Seven quantum particles joined as a network of 9 bonds: bounds from springs

Seven distinguishable particles of mass 1, except that number 7 has mass 2, move in the one-dimensional continuum at zero total momentum. They are bonded along 15, 16, 24, 25, 34, 35, 37, 45, 56, and H = Σpᵢ²/2mᵢ + Σ_bonds v(r), with ħ = 1. Bound the ground-state energy E for v = √r and v = r^(3/2).

Bounds are rounded outwards (lower ones down, upper ones up), and the constants in their formulas in the safe direction. Percentages come from the printed numbers.

If the kinetic energy is at least Σap², with each p conjugate to its bond, then E is at least the sum of the lowest levels e(a) of ap² + v. The naive split divides each particle's 1/2m equally among its bonds. Any springs kr²/2 on the bonds give a split that wastes nothing: if their ground state has ⟨r²⟩ = (1/2)D on a bond, then a = kD²/2 and p = Σₗ⟨rₗ·r⟩pₗ/⟨r²⟩ (optimized Hall–Post). In the tables D, a and e are rounded down in turn, and sums count each bond of a row. For k = 1 the normal modes' z = ω² solve (z − 3)(2z⁵ − 29z⁴ + 147z³ − 312z² + 260z − 64) = 0, and are 0.417, 1.13, 2.63, 3, 4.28, 6.05, so Σω = ΣD ≈ 9.59.
bonds | naive a | D | a
15, 56 | 1/4 + 1/10 = 7/20 | 1.075975 | 0.578861
16 | 1/4 + 1/4 = 1/2 | 1.154700 | 0.666666
24 | 1/4 + 1/6 = 5/12 | 1.101485 | 0.606634
25 | 1/4 + 1/10 = 7/20 | 1.059479 | 0.561247
34 | 1/6 + 1/6 = 1/3 | 1.059793 | 0.561580
35 | 1/6 + 1/10 = 4/15 | 1.008556 | 0.508592
37 | 1/6 + 1/4 = 5/12 | 1.096748 | 0.601428
45 | 1/6 + 1/10 = 4/15 | 0.956100 | 0.457063

For v = √r, scaling gives e(a) ≥ 1.05961 a^(1/5). The best springs obey k ∝ 1/D^(3/4), solved by iteration (0.07 s) and rounded.
bond | naive e | e at k = 1 | tuned k | D | a | e
15 (×2) | 0.8589 | 0.94986 | 0.89 | 1.14473 | 0.58313 | 0.95125
16 | 0.9224 | 0.97707 | 0.83 | 1.25244 | 0.65097 | 0.97242
24 | 0.8894 | 0.95880 | 0.88 | 1.15945 | 0.59150 | 0.95397
25 | 0.8589 | 0.94401 | 0.91 | 1.10876 | 0.55935 | 0.94337
34 | 0.8505 | 0.94412 | 0.92 | 1.09776 | 0.55433 | 0.94167
35 | 0.8134 | 0.92559 | 0.96 | 1.03770 | 0.51687 | 0.92858
37 | 0.8894 | 0.95715 | 0.88 | 1.16507 | 0.59725 | 0.95582
45 | 0.8134 | 0.90602 | 1 | 0.97887 | 0.47909 | 0.91459
Summing over bonds gives E ≥ 7.7552 (naive), 8.51248 (k = 1) and 8.51292 (tuned k). Parabolas α + 0.777 kr²/2 that touch v lie above it, so envelope theory gives Σα + (1/2)Σω ≤ 6.0246 + 4.5584 × √0.777, and E ≤ 10.0428. A Gaussian with variances sD has ⟨H⟩ ≤ 1.1396/s + 7.6109 s^(1/4), so E ≤ 8.5867 at s = 0.664. Write it as exp(−ρ²/4s). Any function of this hyperradius ρ sees at most −0.75974∇² + 5.0211 √ρ in 6 dimensions, the operator that reproduces those terms, so E ≤ 8.5650.
Thus 8.51292 ≤ E ≤ 8.5650. Relative to the best upper bound, the three splits fall short by 9.5%, 0.61% and 0.61%, and the envelope misses by 17%. Tuning the springs closes under 1% of the gap left at k = 1.

For v = r^(3/2), scaling gives e(a) ≥ 1.00118 a^(3/7). The best springs obey k ∝ 1/D^(1/4), solved by iteration (0.06 s) and rounded.
bond | naive e | e at k = 1 | tuned k | D | a | e
15 (×2) | 0.6384 | 0.792060 | 0.97 | 1.093871 | 0.580328 | 0.792920
16 | 0.7438 | 0.841480 | 0.95 | 1.180562 | 0.662020 | 0.838962
24 | 0.6879 | 0.808129 | 0.96 | 1.119870 | 0.601972 | 0.805461
25 | 0.6384 | 0.781639 | 0.97 | 1.074863 | 0.560335 | 0.781095
34 | 0.6252 | 0.781838 | 0.97 | 1.072743 | 0.558127 | 0.779774
35 | 0.5681 | 0.749325 | 0.99 | 1.017153 | 0.512127 | 0.751553
37 | 0.6879 | 0.805149 | 0.96 | 1.118124 | 0.600096 | 0.804384
45 | 0.5681 | 0.715793 | 1 | 0.963380 | 0.464050 | 0.720462
Summing over bonds gives E ≥ 5.7962 (naive), 7.067473 (k = 1) and 7.067531 (tuned k). Parabolas α + 1.96 kr²/2 that touch v lie above it, so envelope theory gives Σα + (1/2)Σω ≤ 1.1027 + 4.7229 × √1.96, and E ≤ 7.7148. A Gaussian with variances sD has ⟨H⟩ ≤ 1.18071/s + 8.20712 s^(3/4), so E ≤ 7.0778 at s = 0.389. Functions of its hyperradius see at most −0.787140∇² + 2.20665 ρ^(3/2) in 6 dimensions, so E ≤ 7.0744.
Thus 7.067531 ≤ E ≤ 7.0744. Relative to the best upper bound, the three splits fall short by 18%, 0.098% and 0.097%, and the envelope misses by 9.1%. Tuning the springs closes under 1% of the gap left at k = 1.